Choosing N-representability conditions beyond P, Q and G: 7 electrons in 7 orbitals of the radical cation of 2H-azirine

C₂H₃N⁺, the radical cation of 2H-azirine (SMILES C1C=N1, with its heavy atoms numbered from the left). Its heavy atoms lie in the xy plane. Bond lengths in Å: C1–C2 1.65; C2–N 1.21; C1–N 1.41; C1–H5 1.09. We keep 7 electrons in 7 localized ROHF/def2-SVP orbitals of the doublet, and freeze the other 14. Filled in the mean field: 1 = σ(C1–C2–N), 2 = σ(C1–H5), 3 = πz(C2–N). Half filled: 4 = p(C1) + p(C2) + sp(N). Empty: 5 = πz*(C2–N), 6 = σ*(C1–C2), 7 = σ*(C1–H5).

H = Σ h_pq E_pq + ½ Σ (pq|rs)(E_pq E_rs − δ_qr E_ps), where E_pq = a_p†a_q + b_p†b_q, and a and b annihilate up and down electrons. Our bounds are for this finite model, defined by these rounded integrals, with h_pq = h_qp, (pq|rs) = (qp|rs) = (rs|pq) and all others zero. Repulsion integrals under 12 were replaced by their mean field. All energies are in millihartree.
h11 = −4093, h22 = −3372, h33 = −3249, h44 = −3077, h55 = −2804, h66 = −2866, h77 = −2413, h12 = −116, h13 = −30, h14 = 93, h16 = −131, h17 = −48, h23 = −94, h24 = 8, h26 = −36, h27 = −327, h35 = 192, h37 = −28, h46 = −94, h57 = −15, h67 = −21
(11|11) = 671, (11|22) = 381, (11|33) = 493, (11|44) = 474, (11|55) = 471, (11|66) = 517, (11|77) = 372, (22|22) = 725, (22|33) = 273, (22|44) = 356, (22|55) = 257, (22|66) = 407, (22|77) = 645, (33|33) = 539, (33|44) = 410, (33|55) = 518, (33|66) = 396, (33|77) = 268, (44|44) = 439, (44|55) = 407, (44|66) = 431, (44|77) = 342, (55|55) = 543, (55|66) = 419, (55|77) = 253, (66|66) = 548, (66|77) = 389, (77|77) = 637
(13|13) = 29, (14|14) = 71, (15|15) = 15, (16|16) = 78, (24|24) = 18, (26|26) = 25, (27|27) = 151, (34|34) = 12, (35|35) = 153, (45|45) = 15, (46|46) = 82, (56|56) = 16, (67|67) = 18
(11|14) = −20, (11|16) = 27, (11|23) = 18, (11|26) = 18, (11|27) = 84, (11|35) = −35, (22|12) = 14, (22|13) = 15, (22|14) = 13, (22|16) = 64, (22|17) = 24, (22|23) = −20, (22|24) = −12, (22|27) = 19, (22|35) = −16, (22|37) = 27, (22|46) = 95, (33|14) = −41, (33|16) = −20, (33|23) = 14, (33|27) = 37, (33|35) = −53, (33|37) = −27, (33|46) = −50, (33|57) = 13, (44|14) = −15, (44|16) = 16, (44|27) = 67, (44|35) = −39, (55|14) = −17, (55|16) = −44, (55|23) = 12, (55|27) = 34, (55|37) = −27, (55|46) = −71, (66|14) = 53, (66|26) = 19, (66|27) = 89, (66|35) = 54, (77|16) = 62, (77|17) = 18, (77|23) = −18, (77|27) = −14, (77|35) = −17, (77|37) = 29, (77|46) = 86
(13|56) = −13, (14|16) = −24, (14|26) = 12, (14|35) = 68, (16|27) = 26, (16|35) = −53, (16|46) = 61, (24|26) = 19, (24|67) = 12, (26|47) = 12, (26|67) = 18, (27|46) = 31, (35|46) = −28, (35|57) = −18

How cheaply can we bound the energy E of the lowest doublet to within 1? The variational 2-RDM (two-electron reduced density matrix) lower bound, or bootstrap, is a semidefinite program. Its unknowns are the one- and two-body moments (expectation values), and it minimizes ⟨H⟩ under conditions that the true state meets. The moments that it finds, the minimizer, need not be those of any state. They can be taken real, and averaged over spin rotations. For an open shell, averaging over rotations makes the program smaller but the bound weaker. We start with the sum rules ⟨N⟩ = 7, ⟨E_pq N⟩ = 7⟨E_pq⟩ and ⟨S²⟩ = ¾, and with ⟨O†O⟩ ≥ 0 for every O that removes two electrons (the P condition), adds two (Q) or moves one (G). At each step we try further conditions, going on to larger ones, up to a limit, if none gains much. We shortlist them by their results, and from that list keep the cheapest that meets the target, or else the cheapest that gains at least nine tenths as much as the best.

For orbital 1, say, α1 = a1†a1, β1 = b1†b1, α1′ = 1 − α1, n1 = E11, m1 = 2 − n1, q1 = n1 − 1, S1 is its spin, and s1 and d1 project on single and double occupation. A configuration lists the number of electrons in each orbital. The upper bound comes from a truncated configuration-interaction (CI) trial state, here multireference CISD (up to two electrons moved from 2221000 or 2201200), at −15724.12. Its main configurations, with their weights rounded down, are 2221000 94.6%, 2201200 3.0%, 2021002 0.66%, 1212100 0.44%, 1211110 0.28%, 1220020 0.18%. We build several such states with the help of full CI, which is affordable here, and pick one with a small error. Full CI also guides the search, by showing how much is left to gain. Numbers are computed in floating point unless they are called proved. Proved bounds are rounded outwards. Unproved energies and gains can be off by 1 in their last digit, as we round them so that they add up. Working uses the printed numbers, an expectation value given without working uses the unrounded moments, and a 0 may be a small number rounded.

Step 1. P, Q and G give −15734.56, which leaves a gap of 10.44. We show a few of the moments, rounded, in units of 10⁻⁴. We mostly pick ones that differ a lot from the trial state's, or that a test below depends on.
moment | meaning | trial state | minimizer
d5 | πz*(C2–N) doubly occupied | 318 | 339
m1n6 | holes in σ(C1–C2–N) times electrons in σ*(C1–C2) | 136 | 300
S1·S4 | spin correlation of σ(C1–C2–N) and orbital 4 | −2 | −62
S4·S5 | spin correlation of orbital 4 and πz*(C2–N) | 0 | 135
S4·S7 | spin correlation of orbital 4 and σ*(C1–H5) | 0 | −73
E41E53 | electrons from σ(C1–C2–N) to orbital 4 and from πz(C2–N) to πz*(C2–N) | −925 | −1437
E61E64 | electrons from σ(C1–C2–N) to σ*(C1–C2) and from orbital 4 to σ*(C1–C2) | −428 | −720
Against the trial state, the minimizer changes the terms of H that move no electrons by +17.1. Among the others, it saves most on moving two electrons from σ(C1–C2–N) and πz(C2–N) to orbital 4 and πz*(C2–N) (−7.0), then two electrons from σ(C1–C2–N) and orbital 4 to σ*(C1–C2) (−3.6), then an electron from orbital 4 to σ*(C1–C2) (−2.7).

Erdahl's T1 condition is ⟨O†O + OO†⟩ ≥ 0 for any sum O of products of three annihilators. The three-body terms cancel. T2 is like T1, but for products of a creator followed by two annihilators. The negative eigenvalues of the whole T1 matrix, over spin orbitals, add up to −2915 in those units, with most weight on products of the orbitals 136 (10%), 345 (10%), 146 (7%) and 247 (6%). Those of T2 add up to −11368, led by 5†36 (4%), 5†16 (3%), 5†45 (3%) and 4†35 (2%).

To find the numbered tests, we scan thousands of simple inequalities at the minimizer, and pick a few that it breaks, favouring short ones with a large estimated gain. For contrast, we sometimes add one that it meets.

(1) The spin of orbital 4 can couple to πz*(C2–N) only while that holds one electron, and S4·S5 is −¾ in a singlet and ¼ in a triplet. So S4·S5 ≤ ¼ s5.
⟨¼ s5 − S4·S5⟩ = ¼(144) − 135 = −99, which is impossible. The trial state gives 23.6. Mixing in 99/122.6 ≈ 81% of the trial state would repair it, so alone it can close at most that much of the gap.

(2) X = α4 + α6 − α1′ takes integer values, so X(X − 1) ≥ 0.
⟨½X(X − 1)⟩ = ⟨α1′ − α1′α4 − α1′α6 + α4α6⟩ = 88 − 72 − 81 + 24 = −41, which is impossible. The trial state gives 2.8.

T2′ extends T2 by letting each of its two squares add its own single annihilators, on any of the same orbitals, to O. Braces limit O to some orbitals. Three sets in braces give the orbitals for each of O's three factors. Doublet or quartet limits O to that spin. We can ask that a few orbitals have a positive reduced density matrix, with only the electron numbers and spins that the other orbitals can complete. Its higher moments are new unknowns, shared with any other condition on those orbitals.
A condition's cost is its number of Lagrange multipliers: one for an equation or inequality, and r(r + 1)/2 for each spin block with r rows, which makes 3724 for P, Q and G. Its least eigenvalue is that of its matrix at the current minimizer, in the moments' units, with a row for each distinct product of operators. Its gain is the rise in the bound when we add it and solve again. A density matrix has a row for each allowed state. Higher moments are chosen to make the least eigenvalue as large as possible, even where kept conditions share them.
To search for good orbitals for a type of condition, we estimate the gains of many choices, solve with up to three of the most promising, and list the best. Other candidates may just take the orbitals of a numbered test. In all we solve with 14 conditions, and list 7.
condition | cost | least eigenvalue | gain
(1) alone | 1 | – | 0.13
(2) alone | 1 | – | 0.84
T2 on {4}†{3}{5} | 4 | −123 | 0.50
density matrix of {1,4,6} | 105 | −3.2 | 2.28
T1 on {1,2,4,6} | 220 | −42 | 1.43
T2′ on {1,3,5,6}†{1,4}{1,6} | 819 | −42 | 1.00
quartet T2 on {1,2,6,7}†{1,4,6,7}{2,4,6,7} | 820 | −55 | 1.99
We keep the density matrix of {1,4,6}, and the gap falls to 8.16.

Step 2.
moment | meaning | trial state | minimizer
d7 | σ*(C1–H5) doubly occupied | 70 | 91
S4·S5 | spin correlation of orbital 4 and πz*(C2–N) | 0 | 143
S4·S7 | spin correlation of orbital 4 and σ*(C1–H5) | 0 | −97
E72² | a pair from σ(C1–H5) to σ*(C1–H5) | −1642 | −1805
E41E53 | electrons from σ(C1–C2–N) to orbital 4 and from πz(C2–N) to πz*(C2–N) | −925 | −1258

The negative eigenvalues of T1 add up to −2352, led by 345 (12%), 247 (9%), 136 (6%) and 236 (5%). Those of T2 add up to −9592, led by 5†45 (3%), 7†47 (3%), 4†35 (3%) and 4†27 (3%).

(3) The spin of orbital 4 can couple to σ*(C1–H5) only while that holds one electron. So S4·S7 ≥ −¾ s7.
⟨¾ s7 + S4·S7⟩ = ¾(18) + (−97) = −83.5, which is impossible. The trial state gives 9.1.

(4) The spin of σ*(C1–H5) can't pair fully with σ(C1–C2–N) and orbital 4 at once. They have spin j ≤ 1, and its product with a spin ½ is at least −(j + 1)/2. So S7·(S1 + S4) ≥ −s7.
⟨s7 + S1·S7 + S4·S7⟩ = 18 + (−6) + (−97) = −85, which is impossible. The trial state gives 12.2.

We solve with 17 conditions, and list 9.
condition | cost | least eigenvalue | gain
(4) alone | 1 | – | 0.13
density matrix of {4,7} | 15 | −14 | 0.14
(3) for every choice of orbitals | 42 | – | 0.14
(4) for every choice of orbitals | 105 | – | 0.16
quartet T2 on {2,6,7}†{2,6,7}{4,6,7} | 171 | −63 | 0.53
T2′ on {6,7}†{2,4}{2,7} | 274 | −56 | 0.30
T2 on {4,6,7}†{6,7}{2,4,7} | 681 | −62 | 0.59
quartet T2 on {1,2,6,7}†{1,4,6,7}{2,4,6,7} | 820 | −64 | 1.17
T1 on {1,2,4,6,7} | 875 | −56 | 2.20
We keep T1 on {1,2,4,6,7}, and the gap falls to 5.96.

Step 3.
moment | meaning | trial state | minimizer
d5 | πz*(C2–N) doubly occupied | 318 | 343
q4n5 | excess electrons in orbital 4 times electrons in πz*(C2–N) | 34 | −118
S3·S4 | spin correlation of πz(C2–N) and orbital 4 | 0 | −96
S4·S5 | spin correlation of orbital 4 and πz*(C2–N) | 0 | 147
E41E53 | electrons from σ(C1–C2–N) to orbital 4 and from πz(C2–N) to πz*(C2–N) | −925 | −1279

The negative eigenvalues of T1 add up to −1567, led by 345 (17%), 237 (11%), 445 (8%) and 136 (5%). Those of T2 add up to −6391, led by 5†45 (5%), 4†35 (4%), 5†35 (3%) and 5†27 (3%).

(5) X = β4 + α5 − α3′ takes integer values, so X(X − 1) ≥ 0.
⟨½X(X − 1)⟩ = ⟨α3′ − α3′β4 − α3′α5 + β4α5⟩ = 415 − 159 − 398 + 124 = −18, which is impossible. The trial state gives 0.8.

(6) Let T = S3 + S4 + S7, the spin of πz(C2–N), orbital 4 and σ*(C1–H5), and X = s4 − s3 − s7. If just 4 is singly occupied, X = 1 and a spin is left over, so T² ≥ ¾. Otherwise X ≤ 0. So T² ≥ ¾X.
⟨T² − ¾X⟩ = ⟨(3/2) s3 + (3/2) s7 + 2 S3·S4 + 2 S3·S7 + 2 S4·S7⟩ = (3/2)(144) + (3/2)(21) + 2(−96) + 2(−6) + 2(1) = 45.5, so it holds. The trial state gives 162.

(7) W = 2 S3·S5 − S4·S5 vanishes unless πz*(C2–N) has an unpaired electron. If only orbital 3 has one too, W ≥ −3/2, and if only 4 has, W ≥ −¼. If both have, W is ¼ in the quartet and −¼ ± ½√7 in the doublets. So, rounding down, W ≥ −(13/8) s5.
⟨(13/8) s5 + 2 S3·S5 − S4·S5⟩ = (13/8)(123) + 2(−90) − 147 ≈ −127, which is impossible. The trial state gives 12.5.

We solve with 36 conditions, and list 12. From a long list like this one we also drop some at random, but never the best of all.
condition | cost | least eigenvalue | gain
(5) alone | 1 | – | 0.13
density matrix of {3,4,5} | 105 | −15 | 0.27
(7) for every choice of orbitals | 210 | – | 0.08
T2′ on {3,4,5} | 606 | −155 | 0.19
T2 on {2,3,5}†{5,7}{2,3,4} | 837 | −140 | 0.22
density matrix of {1,3,4,5} | 943 | −4.1 | 0.97
T2′ on {1,2,3,4,5}†{3,5}{2,4,5} | 2470 | −158 | 0.59
T1 on {1,2,3,4,5,7} | 2695 | −132 | 0.81
T2′ on {3,4,5,6}†{1,3,4,5}{3,4,5,6} | 6073 | −193 | 1.12
all of T1 | 6958 | −147 | 1.76
T2 on {1,2,3,5}†{2,3,4,6}{1,3,4,5,7} | 12786 | −176 | 0.87
T2′ on {1,2,3,4,5,6}†{1,3,4,5}{1,3,4,5,6} | 14076 | −198 | 2.13
We keep T2′ on {1,2,3,4,5,6}†{1,3,4,5}{1,3,4,5,6}, and the gap falls to 3.83.

Step 4.
moment | meaning | trial state | minimizer
m2n5 | holes in σ(C1–H5) times electrons in πz*(C2–N) | 15 | 135
m3n7 | holes in πz(C2–N) times electrons in σ*(C1–H5) | 11 | 128
n5n7 | electrons in πz*(C2–N) times electrons in σ*(C1–H5) | 10 | 128
E72² | a pair from σ(C1–H5) to σ*(C1–H5) | −1642 | −1755
E41E53 | electrons from σ(C1–C2–N) to orbital 4 and from πz(C2–N) to πz*(C2–N) | −925 | −1041
Against the trial state, the minimizer changes the terms of H that move no electrons by +7.9. Among the others, it saves most on moving a pair from σ(C1–H5) to σ*(C1–H5) (−1.7), then two electrons from σ(C1–C2–N) and πz(C2–N) to orbital 4 and πz*(C2–N) (−1.6), then two electrons from σ(C1–H5) and orbital 4 to σ*(C1–C2) and σ*(C1–H5) (−1.3).

The negative eigenvalues of T1 add up to −627, led by 237 (11%), 257 (8%), 345 (7%) and 235 (7%). Those of T2 add up to −2542, led by 5†27 (4%), 5†35 (4%), 7†35 (4%) and 7†27 (3%).

(8) This tests the amplitude for moving an electron from πz*(C2–N) to σ*(C1–H5) with the T1 operators u = a2a3a5 and v = a2a3a7, writing (u,v) for ⟨u†v + vu†⟩.
(u,u) = ⟨α2α3α5 + α2′α3′α5′⟩ = ⟨α5 + α2′α3′ − α2′α5 − α3′α5⟩ = 384 + 29 − 34 − 376 = 3
(v,v) = ⟨α2α3α7 + α2′α3′α7′⟩ = ⟨α7 + α2′α3′ − α2′α7 − α3′α7⟩ = 91 + 29 − 90 − 31 = −1, which is already impossible
(u,v) = ⟨a7†a5 − a7†a5α2′ − a7†a5α3′⟩ = 0 − 1 − 12 = −13
For O = u + v, (O,O) = 3 + (−1) + 2(−13) = −24, which is impossible. The trial state gives 1.6.

Three-positivity is ⟨O†O⟩ ≥ 0 for every O with terms of degree one and three, with the three-body moments as new unknowns.
We solve with 8 conditions, and list 6.
condition | cost | least eigenvalue | gain
(8) with any coefficients | 3 | −13 | 0.04
T1 on {2,3,5,7} | 220 | −24 | 0.34
three-positivity on {2,3,7} | 1094 | −15 | 0.18
all of T1 | 6958 | −38 | 0.94
T2′ on {1,2,3,5,7}†{2,5,7}{1,2,3,5,7} | 7705 | −40 | 0.57
T2 on {1,2,3,5,6,7}†{2,5,7}{2,3,5,6,7} | 9486 | −31 | 0.58
We keep all of T1, and the gap falls to 2.89.

Step 5.
moment | meaning | trial state | minimizer
m1n7 | holes in σ(C1–C2–N) times electrons in σ*(C1–H5) | 6 | 56
m2n5 | holes in σ(C1–H5) times electrons in πz*(C2–N) | 15 | 102
m2n6 | holes in σ(C1–H5) times electrons in σ*(C1–C2) | 26 | 83
n5n7 | electrons in πz*(C2–N) times electrons in σ*(C1–H5) | 10 | 93
E41E53 | electrons from σ(C1–C2–N) to orbital 4 and from πz(C2–N) to πz*(C2–N) | −925 | −1027

The negative eigenvalues of T2 add up to −506, led by 7†27 (10%), 6†27 (6%), 2†27 (5%) and 5†35 (4%).

(9) X = α4 + α6 + α7 − α1′ − α2′ takes integer values, so X(X − 1) ≥ 0.
⟨½X(X − 1)⟩ = ⟨α1′ + α2′ + α1′α2′ − α1′α4 − α1′α6 − α1′α7 − α2′α4 − α2′α6 − α2′α7 + α4α6 + α4α7 + α6α7⟩ = 78 + 102 + 15 − 49 − 52 − 14 − 57 − 21 − 85 + 23 + 42 + 11 = −7, which is impossible. The trial state gives 0.8.

We solve with 9 conditions, and list 7.
condition | cost | least eigenvalue | gain
(9) alone | 1 | – | 0.07
three-positivity on {2,6,7} | 1094 | −3.6 | 0.08
density matrices of {1,2,3,7} and {2,4,6,7} | 1886 | −0.34 | 0.37
T2 on {1,2,3,4,6,7}†{2,7}{3,4,5,6,7} | 8040 | −21 | 0.28
T2 on {1,2,3,5,6,7}†{2,5,7}{2,3,5,6,7} | 9486 | −15 | 0.08
T2 on {1,2,3,4,5,6,7}†{2,3,5,7}{1,2,5,6,7} | 28504 | −22 | 0.27
all of T2 | 69874 | −28 | 0.91
The last addition has cut the gain of T2 on {1,2,3,5,6,7}†{2,5,7}{2,3,5,6,7} from 0.58 to 0.08. We keep all of T2, and the gap falls to 1.98.

We stop here, as the conditions have grown too costly.

These five additions cost 91888, and fall short of the target. Leaving out each addition in turn would lose 0.00, 0.00, 0.06, 0.05 and 0.91. For comparison, P, Q and G would leave 4.78 with all of T1 at a cost of 6958, or 0.92 with all of T2′ at a cost of 74781.

For the member of the multiplet with Sz = S, which S₊ annihilates, instead of the average over rotations, P, Q and G alone would cost 10675 and leave an energy gap of 4.95.

For the conditions that we kept, the Lagrange multipliers write H as a constant plus terms with nonnegative expectation values (a sum-of-squares certificate, too long to print). Rounding them and the trial state, checking in exact arithmetic and rounding the result outwards proves −15726.10 ≤ E ≤ −15724.11.
Evaluating the certificate in the trial state shows where the remaining gap is, rounded so as to add up: 0.04 in P, 0.03 in Q, 0.55 in G, 0.02 in the density matrix of {1,4,6}, 0.26 in T2′ on {1,2,3,4,5,6}†{1,3,4,5}{1,3,4,5,6}, 0.16 in all of T1 and 0.92 in all of T2. The other condition has under 0.01. Full CI gives −15724.59, so 0.47 of the gap is the trial state's own error.